Bound states of a network with two attractive vertices and one lead

The wires are BE, EG of length 1; BC, DH, FH, FI of length 2; AB, BD, CF of length 3. A half-infinite lead starts at I. A continuous ψ has the energy ∫ψ′² + Σαψ(vertex)², with α = −1/2 at B and D; α = 0 at A and F; α = 1 at C, E, G and H; α = 3 at I. Count the levels λ = −κ² below the continuum, and bound them.

Bounds on λ and κ are rounded outwards (lower ones down, upper ones up).

For given vertex values, named after the vertices, the least energy is approached with ψ linear on the wires and nearly constant on the leads:

A²/3 + 5B²/3 + 11C²/6 + D²/3 + 3E² + 4F²/3 + 2G² + 2H² + 7I²/2 − 2AB/3 − BC − 2BD/3 − 2BE − 2CF/3 − DH − 2EG − FH − FI
= (1/3)(A − B)² + 2(G − E/2)² + (5/2)(E − 2B/5)² + (7/2)(I − F/7)² + (14/15)(B − 15C/28 − 5D/14)² + (263/168)(C − 30D/263 − 56F/263)² + (51/263)(D − 10F/51 − 263H/102)² + (845/714)(F − 427H/845)² + (1381/3380)H².

No square is negative, so nothing lies below zero.

Cutting every wire at its midpoint lowers all levels, and forcing ψ = 0 at a vertex's neighbours raises the lowest. Either way, each attractive vertex is left at the centre of a star, whose κ solves one equation.

vertex | cut star | pinned star
B | κ[tanh(κ/2) + tanh(κ) + 2 tanh(3κ/2)] = 1/2, κ ≤ 0.345 | unbound: Σ1/ℓ = 13/6 ≥ 1/2
D | κ[tanh(κ) + tanh(3κ/2)] = 1/2, κ ≤ 0.475 | unbound: Σ1/ℓ = 5/6 ≥ 1/2

So the stars only exclude levels below −0.226.

With R the inverse of the zero-energy form's matrix, changing one α by −1/Rᵥᵥ makes that form singular, and a level passes through zero.

vertex | α | Rᵥᵥ | the count becomes
A | 0 | 8.583 | 1 for α < about −0.117
B | −1/2 | 5.583 | 1 for α < about −0.679
C | 1 | 1.170 | 1 for α < about 0.145
D | −1/2 | 22.74 | 1 for α < about −0.544
E | 1 | 1.293 | 1 for α < about 0.227
F | 0 | 1.470 | 1 for α < about −0.680
G | 1 | 0.8233 | 1 for α < about −0.215
H | 1 | 2.4475 | 1 for α < about 0.591
I | 3 | 436/1381 | 1 for α < −73/436 ≈ −0.167